Laser alignment of SeBr₂ at 20 GW/cm²

Treat SeBr₂ as a rigid rotor with polarizabilities 15.78, 10.33 and 8.25 Å³ along its principal axes of inertia a, b and c (B3LYP/def2-TZVPPD), in a linearly polarized, nonresonant laser. With no angular momentum about the polarization, a state is a function of the polarization's direction n = (x, y, z) in that frame. In GHz, with L = −i n×∇ on the unit sphere, rounded rotational constants, a coupling of 0.3163 per Å³·GW/cm² and an isotropic shift dropped,

H = 4.55 L_x² + 0.95 L_y² + 0.786 L_z² − 47.6x² − 13.2y².

Ignoring nuclear spin, bound the ground level E, the distance δ to the lowest level that is odd under n → −n, and the alignment ⟨x²⟩. All claims are about this model, not about experiment.

Bounds, including derived ones, are rounded outwards (lower ones down, upper ones up). Percentages come from the printed numbers.

Write X = x², Y = y² and Z = z², so that X + Y + Z = 1. Since ‖(iL_x − w·yz)ψ‖² ≥ 0, L_x² ≥ w(Z − Y) − w²YZ for any real w, and cyclically for the other axes. The choices w = (−0.39, 6.444, −6.14) give

4.55 L_x² ≥ −1.7745(Z − Y) − 0.692055YZ,
0.95 L_y² ≥ 6.1218(X − Z) − 39.4488792ZX,
0.786 L_z² ≥ −4.82604(Y − X) − 29.6318856XY,

so H ≥ U ≈ −36.6522X − 16.2515Y − 7.8963Z − 0.6921YZ − 39.4489ZX − 29.6319XY. A quadratic on a triangle is lowest at a corner, or at a stationary point of an edge or of the inside. The corners give −36.6522, −16.2515 and −7.8963, and the stationary points −37.3768 at (0.864, 0, 0.136) and −37.3711 at (0.844, 0.156, 0). Hence E ≥ −37.377, where the potential alone gives −47.6.

The table shows what each square is worth, with the other w's optimized again. If the w's add to zero, U is the local energy of the exponential of a quadratic form, as in Barta's method. Slack is the distance to the best upper bound below, −36.581013452, relative to the zero-point energy 11.0.

choice | bound | slack
all three free | −37.377 | 7.2%
sum zero: (−0.343, 6.5, −6.157) | −37.380 | 7.3%
without 4.55 L_x² | −37.390 | 7.4%
without 0.95 L_y² | −41.46 | 44%
without 0.786 L_z² | −40.24 | 33%

Here the third free parameter gains almost nothing over Barta's form.

From above, |x|⁵ has ⟨x²⟩ = 11/13 and energy 1.736·25/9 − 47.6·11/13 − 13.2/13, so E ≤ −36.470, too high by 1.0% of the zero-point energy. To converge, keep the spherical harmonics of one parity up to degree J (Ritz's upper bound), and among the rest replace the potential by −47.6. That lowers H and leaves only degree J + 2 coupled, while higher degrees lie above 0.786(J + 4)(J + 5) − 47.6.

J (even, odd) | E | odd level | δ | time
0, 1 | [−48, −20] | [−45, −29] | [−25, 19] | 10 ms
2, 3 | [−40.8, −33.8] | [−37.8, −35.6] | [−4.0, 5.2] | 10 ms
4, 5 | [−36.79, −36.34] | [−36.608, −36.529] | [−0.27, 0.27] | 20 ms
6, 7 | [−36.585, −36.572] | [−36.5802, −36.5786] | [−0.009, 0.007] | 20 ms
8, 9 | [−36.58105, −36.58088] | [−36.579771, −36.579756] | [0.00110, 0.00130] | 30 ms
10, 11 | [−36.5810137, −36.5810125] | [−36.579768224, −36.579768154] | [0.0012442, 0.0012456] | 40 ms
12, 13 | [−36.581013458, −36.581013452] | [−36.579768216, −36.579768213] | [0.00124523, 0.00124525] | 70 ms

This passes the three squares at J = 4. Without the laser δ would be 1.736, so it is now 0.00072 of that. E is concave in the coefficient 47.6 of −x², with slope −⟨x²⟩. It is at least −36.15458 at 47.1 and −37.00792 at 48.1, and at most −36.58101 midway. So (−36.15458 + 36.58101)/0.5 ≤ ⟨x²⟩ ≤ (−36.58101 + 37.00792)/0.5, and the a axis of SeBr₂ has 0.85286 ≤ ⟨x²⟩ ≤ 0.85382. The last Ritz state has means (0.853, 0.075, 0.072) for (X, Y, Z), uncertified.

Gaps and ratios use the printed bounds unless stated. Intermediate decimals and uncertified values are each rounded from full precision.